Eight neutrons in the 0j15/2 shell with a schematic force: bounds on the lowest I = 11 level

Eight neutrons occupy one j = 15/2 orbit, a finite basis of 16 states. In MeV,
H = 2 n₄ + 2 n₆ − 3 n₈,
where n_J counts the pairs of angular momentum J = 0, 2, …, 14. Bound E, the lowest of the 29 levels with total spin I = 11.

Bounds are rounded outwards (lower ones down, upper ones up), and the certificate's collected terms down. Gaps and percentages come from the printed numbers.

⟨H⟩ depends only on the mean n_J ≥ 0, so minimizing it under any conditions that every state obeys bounds E from below. There are 8·7/2 = 28 pairs, so E ≥ 28·(−3) = −84. Written as a sum over pairs, I² fixes X = 6 n₂ + 20 n₄ + 42 n₆ + 72 n₈ + 110 n₁₀ + 156 n₁₂ + 210 n₁₄ at I(I + 1) + 8·6·j(j + 1) = 132 + 3060 = 3192. These sum rules give −58.44, at n₈ = 448/23 and n₁₄ = 196/23.

The square of the rank-k multipole operator (k = 2, …, 15) can't be negative. Recoupled into pairs, it is G_k = 8 + 2 Σ R_k(J) n_J ≥ 0, with R_k(J) = −16{15/2 15/2 J; 15/2 15/2 k} (a 6j symbol). With v particles unpaired (the seniority), the quasi-spin Casimir gives n₀ = (8 − v)(10 − v)/32. The levels divide into 4 with v = 4, 14 with v = 6 and 11 with v = 8, so n₀ ≤ 3/4.

Of these 15 inequalities the minimum violates five. Each step imposes the violated one that raises the bound most. Only the closest runners-up are named, and bounds come from the unrounded minima.
1. G₁₂ = 8 + (1114350 n₀ − 476330 n₂ + 180550 n₄ + 144670 n₆ − 414330 n₈ − 174930 n₁₀ − 17058 n₁₂ − 330 n₁₄)/557175 is −6.49 there. Imposing G₁₂ ≥ 0 gives E ≥ −48.98, at n₀ ≈ 2.07, n₈ ≈ 16.32 and n₁₄ ≈ 9.60. In its place, G₈ (which was −5.9) would give −49.16, G₅ (which was −10) would give −50.63 and G₄ (which was −6.1) would give −51.45.
2. Imposing n₀ ≤ 3/4 gives E ≥ −36.36, at n₀ = 3/4, n₄ ≈ 0.214, n₈ ≈ 12.26 and n₁₂ ≈ 14.78. In its place, G₁₃ (which was −4.4) would give −38.23, G₅ (which was −13) would give −42.48 and G₄ (which was −2.0) would give −47.16.
3. G₈ = 8 + (965770 n₀ − 215878 n₂ − 150190 n₄ + 305762 n₆ − 313158 n₈ + 293930 n₁₀ − 359086 n₁₂ − 72670 n₁₄)/482885 is −9.51 there. Imposing G₈ ≥ 0 gives E ≥ −35.38, at n₀ = 3/4, n₄ ≈ 1.12, n₆ ≈ 2.26, n₈ ≈ 14.04 and n₁₄ ≈ 9.83. In its place, G₂ (which was −8.4) would give −36.27.
4. G₅ = 8 − (25194 n₀ + 9386 n₂ − 8758 n₄ − 7462 n₆ + 6738 n₈ + 4914 n₁₀ − 9438 n₁₂ + 11154 n₁₄)/12597 is −7.60 there. Imposing G₅ ≥ 0 gives E ≥ −31.75, at n₀ = 3/4, n₆ ≈ 1.59, n₈ ≈ 11.64, n₁₀ ≈ 3.42, n₁₂ ≈ 5.81 and n₁₄ ≈ 4.78. In its place, G₄ (which was −6.3) would give −33.25.
5. G₂ = 8 + (3570 n₀ + 3074 n₂ + 2010 n₄ + 602 n₆ − 798 n₈ − 1710 n₁₀ − 1526 n₁₂ + 490 n₁₄)/1785 is −2.10 there. Imposing G₂ ≥ 0 gives E ≥ −29.93, at n₀ = 3/4, n₆ ≈ 2.49, n₈ ≈ 11.64, n₁₀ ≈ 2.16, n₁₂ ≈ 5.38 and n₁₄ ≈ 5.58. In its place, G₁₃ (which was −0.93) would give −31.21.
6. G₁₃ ≈ 8 − 2 n₀ + 0.4471 n₂ + 0.474 n₄ − 0.7567 n₆ − 0.5047 n₈ − 0.0927 n₁₀ − 0.0054 n₁₂ − 0.0001 n₁₄ is −1.49 there. Imposing G₁₃ ≥ 0 gives E ≥ −28.63, at n₀ = 3/4, n₄ ≈ 0.919, n₆ ≈ 1.37, n₈ ≈ 11.06, n₁₀ ≈ 3.11, n₁₂ ≈ 5.35 and n₁₄ ≈ 5.45.
Now all 15 hold, and G₁₂ is no longer tight. For a certificate, subtract the conditions with rounded multipliers, collect terms, and give all 28 pairs the lowest coefficient:
H ≥ H − 0.3311 (3/4 − n₀) − 2.028 G₈ − 1.832 G₅ − 1.098 G₂ − 0.8795 G₁₃ − 0.01012 (X − 3192)
≥ −14.6453 − 0.4979 n₀ − 0.0732 n₂ − 0.4987 n₄ − 0.4993 n₆ − 0.4989 n₈ − 0.4996 n₁₀ − 0.4998 n₁₂ − 0.4993 n₁₄
≥ −14.6453 − 28·0.4998 ≥ −28.64. The unrounded certificate, which isn't printed, proves the stronger −28.63.
Leaving out one group at a time, the linear program falls to −48.52 without the even-rank G_k, to −33.25 without the odd-rank G_k and to −28.79 without seniority.

Trial states in this sector bound E from above. One of greatest G₂, with n_J ≈ 0.25, 2.32, 2.21, 3.85, 3.57, 3.60, 4.45, 7.73, gives E ≤ 1.41. The best I = 11 vector in 284 determinants (60 ms), with n_J ≈ 0.30, 0.88, 2.10, 2.77, 6.49, 4.14, 5.06, 6.27, gives E ≤ −9.73. The best vector's excess of 18.91 MeV over −28.64 comes from the certificate's terms (multiplier times value in the unrounded state), led by 2.028·2.91 for G₈ (31%), 1.832·3.00 for G₅ (29%), 1.098·3.94 for G₂ (23%) and 0.8795·3.01 for G₁₃ (14%).

For O of the form a†a†a† (T1) or a†a†a (T2), the three-body terms of O†O + OO† ≥ 0 cancel, which leaves 40 matrix conditions on the n_J, of size ≤ 8. Step 6 violates 26, above all T2 at rank 9/2. That one implies 4 n₀ − 53 n₂ + 125 n₄ + 75 n₆ − 50 n₈ + 10 n₁₀ + 42 n₁₂ − 36 n₁₄ ≥ 0, where step 6 has −273, and this cut alone gives −22.17. With all 40, a minimum (uncertified) has n_J ≈ 0.51, 0.45, 1.94, 2.17, 8.09, 3.55, 5.31, 5.99.
conditions | E ≥ | gap | time
sum rules | −58.44 | 601% | <1 ms
linear program | −28.63 | 233% | 3 ms
+ T1 | −21.21 | 142% | 30 ms
+ T2 | −16.06 | 78% | 90 ms
Gaps to the upper bound are shares of the 8.10 MeV of binding below −1.63, the mean energy of all states. So −16.06 ≤ E ≤ −9.73 MeV, with the lower bound from the T2 row, whose own certificate isn't printed.

Nearby spins have these numbers of levels, two lower bounds and upper bound.
I | levels | linear program | + T1, T2 | E ≤
7 | 26 | −29.39 | −16.70 | −8.49
8 | 35 | −29.37 | −16.57 | −11.24
9 | 29 | −29.05 | −16.42 | −10.01
10 | 35 | −29.00 | −16.25 | −10.33
11 | 29 | −28.63 | −16.06 | −9.73
12 | 34 | −28.56 | −15.85 | −9.57
13 | 27 | −28.12 | −15.58 | −9.42
14 | 30 | −28.04 | −15.26 | −10.44
A further trial vector, of unrestricted spin, puts the ground state at or below −11.76. Run on all 32 possible spins, listed or not, the linear program excludes none. Adding T1 and T2 leaves I ≤ 21, the least bound among the rest being −11.70 at I = 22.